Frustrating spins 1/2 on a 9-site fragment of the face-centred cubic lattice

All 9 sites have spin s = 1/2. H = Σ J Sᵢ·Sⱼ over 14 bonds:
J = 1 on 1–2, 1–5, 2–3, 2–4, 2–6, 5–7, 5–8, 5–9
J = x on 2–5, 3–6, 4–6, 6–9, 7–9, 8–9
As x rises from 0, bound the first point x* at which the ground state's total spin changes.

Bounds are rounded outwards (lower ones down, upper ones up), and the intercepts and slopes of the states' lines are rounded up. Percentages come from the printed bounds.

Write H = A + xB. For x ≤ 0, Lieb–Mattis applies to the sublattices {1,3,4,6,7,8,9} and {2,5}, of spins 7×1/2 = 7/2 and 2×1/2 = 1, so S = 5/2. Let E be the lowest energy with S = 5/2, and F that of the other 4 sectors. Certified diagonalization (<0.1 s) gives, at x = 0:
S | multiplets | energy ≥ | slope ⟨B⟩ ≤
1/2 | 42 | −2.690 | 0.605
3/2 | 48 | −2.834 | 0.889
5/2 | 27 | −2.969 | 1.340
7/2 | 8 | −0.652 | 1.501
9/2 | 1 | 1.999 | 1.501

Split B into solvable pieces, with S(…) summing spins:
  0.5 S₆·S(3,4,9) ≥ −0.5×(1/2)×(3/2 + 1) = −0.625; likewise S₉·S(6,7,8)
  0.5 S₆·S(3,4) ≥ −0.5×(1/2)×(1 + 1) = −0.5; likewise S₉·S(7,8)
  S₂·S₅ ≥ −(1/2)×(1/2 + 1) = −0.75
Pairs in several pieces get their full J: 2×0.5 = 1 on 3–6, 6–9 (and pairs equivalent by symmetry). So B ≥ −2×0.625 − 2×0.5 − 0.75 = −3. By Weyl, F ≥ −2.834 − 3x while E's state at x = 0 gives E ≤ −2.968 + 1.34x, so x* ≥ 0.134/4.34 ≥ 0.0308.

E and F are concave, so they lie above their chords and below their states' lines ⟨A⟩ + x⟨B⟩. The spin holds while one of E's lines is under F's chords, and has changed once one of F's lines is under E's chords. A coarse scan first finds the spin changed at x = 0.5, so start there.
x = 0.5: E ≥ −2.328 with line −2.918 + 1.182x, and F ≥ −2.959 (S = 1/2) with line −1.996 − 1.922x.
  −2.968 + 1.34x minus F's chord is −0.134 at 0 and 0.661 at 0.5, so x* ≥ 0.5×0.134/0.795 ≥ 0.084.
  −1.996 − 1.922x minus E's chord is 0.973 at 0 and −0.629 at 0.5, so x* ≤ 0.5×0.973/1.602 ≤ 0.31.
x = 0.2: E ≥ −2.705 with line −2.964 + 1.303x, and F ≥ −2.717 (S = 3/2) with line −2.712 − 0.015x.
  −2.964 + 1.303x minus F's chord is −0.13 at 0 and 0.0136 at 0.2, so x* ≥ 0.2×0.13/0.1436 ≥ 0.181.
  −2.712 − 0.015x minus E's chord is 0.257 at 0 and −0.01 at 0.2, so x* ≤ 0.2×0.257/0.267 ≤ 0.193.
x = 0.19: E ≥ −2.7172 with line −2.965 + 1.3047x, and F ≥ −2.7164 (S = 3/2) with line −2.7299 + 0.0713x.
  [0, 0.19] is safe: at worst, at 0.19, −2.7171 < −2.7164.
  −2.965 + 1.3047x minus F's chord is −0.000707 at 0.19 and 0.01294 at 0.2, so x* ≥ 0.19 + 0.01×0.000707/0.013647 ≥ 0.1905.
  −2.7299 + 0.0713x minus E's chord is 0.000847 at 0.19 and −0.01064 at 0.2, so x* ≤ 0.19 + 0.01×0.000847/0.011487 ≤ 0.1908.

So 0.1905 ≤ x* ≤ 0.1908. The width is 0.16% of the lower end, and Weyl's bound reached 16% of that end. To first order in x, S = 3/2 would cross at (−2.834 + 2.969)/(1.34 − 0.889) ≈ 0.299. Classical spins start to cant near 0.161. Further diagonalization finds a ground state with S = 3/2 at x = 0.192; S = 1/2 at x = 0.5, 1, 1.5, 2, 3, 5 and 10.